Lowest level of a quantum-well structure with 100 meV barriers

In this cross-section the outer rectangles reach to infinity. The inner columns are 8, 6 and 6 nm wide, and the inner rows, from the top, 5, 8 and 5 nm high.

  1    2    3    4    5
  6   [7]   8   [9]  10
 11  [12] [13] [14]  15
 16  [17] [18] [19] [20]
 21  [22]  23   24   25

Brackets mark the well material, with V = 0 and effective mass m = 0.35. Elsewhere V = 100 meV and m = 0.4. Bound the lowest level E of −∇·c∇ + V in the plane, where c = (38.1/m) meV·nm², and its binding energy below the continuum of the quantum wells. Then bound the probabilities of some well-occupied rectangles.

Bounds, including those on the binding energy and probabilities, are rounded outwards (lower ones down, upper ones up). Gaps, binding energies and the probabilities' ranges come from the printed bounds.

In meV and nm, c = 108.9 in the well and 95.25 outside. Motion along any one column or row costs at least that line's one-dimensional lowest level ε.

line | well widths | ε ≥
column 1, 6, 11, 16, 21 | no well | 100
column 2, 7, 12, 17, 22 | unbounded | 0
column 3, 8, 13, 18, 23 | 13 nm | 4.6
column 4, 9, 14, 19, 24 | 18 nm | 2.6
column 5, 10, 15, 20, 25 | 5 nm | 20.2
row 1, 2, 3, 4, 5 | no well | 100
row 6, 7, 8, 9, 10 | 8 nm and 6 nm | 10.2
row 11, 12, 13, 14, 15 | 20 nm | 2.1
row 16, 17, 18, 19, 20 | unbounded | 0
row 21, 22, 23, 24, 25 | 8 nm | 10.2

The outermost lines put the continuum's edge between 10.2071 and 10.2072. With ε as the potential along the other axis, and the smaller c throughout, the adiabatic bound is E ≥ 4.1 by columns and 3.7 by rows. Hard walls around a 20×13 nm rectangle give E ≤ 108.9×569π²/67600 ≤ 9.1, already a bound state.

Hersch's method gives each shared border its own number p, and adds p∫ψ² over that border to the energy on one side and −p∫ψ² on the other, which changes nothing in total. Each rectangle then separates into intervals with these Robin coefficients at their ends (c∂ψ/∂n + pψ = 0), and E is at least the lowest rectangle's level. The table gives each interval's two coefficients and its ground state, with rounded constants and coordinates measured within the rectangle, and adds up the exact levels, each rounded down.

rectangle | x ends: ground state | y ends: ground state | level ≥
1 | (open, −64.5): exp(0.677x) | (−69.5, open): exp(−0.730y) | 100 − 43.7 − 50.8 = 5.5
2 | (64.5, 88.1): sin(0.301(8−x) + 0.31) | (−99, open): exp(−1.04y) | 100 + 8.6 − 102.9 = 5.7
3 | (−88.1, −87.4): cosh(0.929(6−x) − 2.5) | (−34, open): exp(−0.357y) | 100 − 82.3 − 12.2 = 5.5
4 | (87.4, 52.9): sin(0.364x + 0.38) | (−100.9, open): exp(−1.06y) | 100 + 12.6 − 106.9 = 5.7
5 | (−52.9, open): exp(−0.555x) | (−78.7, open): exp(−0.826y) | 100 − 29.4 − 65.1 = 5.5
6 | (open, −96): exp(1.01x) | (−9.5, 69.5): sin(0.159(5−y) + 0.21) | 100 − 96.8 + 2.4 = 5.6
7 | (96, 46.4): sin(0.281x + 0.31) | (−23.6, 99): sinh(0.167(5−y) + 0.19) | 8.6 − 3.1 = 5.5
8 | (−46.4, −43.6): cosh(0.519(6−x) − 1.4) | (−80.9, 34): cosh(0.849(5−y) + 0.45) | 100 − 25.7 − 68.8 = 5.5
9 | (43.6, 99.6): sin(0.345(6−x) + 0.36) | (−30.8, 100.9): sinh(0.260(5−y) + 0.29) | 12.9 − 7.4 = 5.5
10 | (−99.6, open): exp(−1.05x) | (13.4, 78.7): sin(0.322(5−y) + 0.37) | 100 − 104.2 + 9.8 = 5.6
11 | (open, −95.4): exp(1.00x) | (1.4, 9.5): cos(0.109y − 0.13) | 100 − 95.6 + 1.1 = 5.5
12 | (95.4, −0.2): sin(0.171x + 0.19) | (3.6, 23.6): cos(0.149y − 0.22) | 3.1 + 2.4 = 5.5
13 | (0.2, 8.1): cos(0.105x − 0.017) | (6.6, 80.9): sin(0.200(8−y) + 0.26) | 1.2 + 4.3 = 5.5
14 | (−8.1, 88.7): sin(0.156(6−x) + 0.19) | (4.9, 30.8): sin(0.164(8−y) + 0.53) | 2.6 + 2.9 = 5.5
15 | (−88.7, open): exp(−0.931x) | (−32.8, −13.4): cosh(0.350(8−y) − 0.43) | 100 − 82.7 − 11.7 = 5.6
16 | (open, −95.5): exp(1.00x) | (9.8, −1.4): cos(0.118y − 0.72) | 100 − 95.8 + 1.3 = 5.5
17 | (95.5, 2): sin(0.183x + 0.21) | (18.6, −3.6): cos(0.133y − 0.91) | 3.6 + 1.9 = 5.5
18 | (−2, 11.4): cos(0.103x + 0.18) | (80.2, −6.6): sin(0.202y + 0.27) | 1.1 + 4.4 = 5.5
19 | (−11.4, 31.6): sin(0.0196(6−x) + 0.067) | (98, −4.9): sin(0.226y + 0.25) | 0.04 + 5.5 = 5.54
20 | (−31.6, open): exp(−0.290x) | (90.8, 32.8): sin(0.368y + 0.42) | −9.2 + 14.7 = 5.5
21 | (open, −94.3): exp(0.990x) | (open, −9.8): exp(0.103y) | 100 − 93.4 − 1.1 = 5.5
22 | (94.3, 50.1): sin(0.284x + 0.32) | (open, −18.6): exp(0.171y) | 8.7 − 3.2 = 5.5
23 | (−50.1, −23.2): cosh(0.531(6−x) − 0.50) | (open, −80.2): exp(0.842y) | 100 − 26.9 − 67.6 = 5.5
24 | (23.2, 27.3): cos(0.263x − 0.75) | (open, −98): exp(1.03y) | 100 + 6.5 − 100.9 = 5.6
25 | (−27.3, open): exp(−0.287x) | (open, −90.8): exp(0.953y) | 100 − 7.9 − 86.6 = 5.5

Hence E ≥ 5.5, set by rectangles 1, 3, 5, 7, 8, 9, 11, 12, 13, 14, 16, 17, 18, 20, 21, 22, 23 and 25. Subdividing tightens this. Each row below uses the optimal p on its grid for the lower bound, and Rayleigh–Ritz with piecewise biquadratic functions for the upper one. Those end in exponential tails.

parts per inner side | per open side | numbers p | lower | upper | gap/binding | time
1 | 1 | 40 | 5.584 | 6.165 | 13% | 6 ms
2 | 2 | 180 | 5.694 | 5.810 | 2.6% | 20 ms
4 | 4 | 760 | 5.753 | 5.784 | 0.70% | 50 ms
8 | 8 | 3120 | 5.7730 | 5.7808 | 0.18% | 0.4 s
16 | 17 | 13284 | 5.7785 | 5.7806 | 0.047% | 3.9 s

It binds by 4.4265 to 4.4287 meV (the table divides by the first), where the adiabatic bound allows 6.2 and the certificate 4.8.

Add a potential ±v where the ground state has probability P. As a trial state it gives E(±v) ≤ E ± vP, so with E ≤ 5.7806, Hersch's lower bounds on E(+v) and E(−v) confine P.

place | v | E(+v) ≥ | E(−v) ≥ | proved range of P | best trial state
13 | 0.5 | 5.9123 | 5.6286 | 26.3% to 30.4% | 28.4%
12 | 0.5 | 5.8931 | 5.6452 | 22.5% to 27.1% | 24.8%
17 | 0.5 | 5.8373 | 5.7049 | 11.3% to 15.2% | 13.2%
18 | 1 | 5.8965 | 5.6410 | 11.5% to 14.0% | 12.8%
the barrier | 5 | 5.8156 | 5.7275 | 0.7% to 1.1% | 0.9%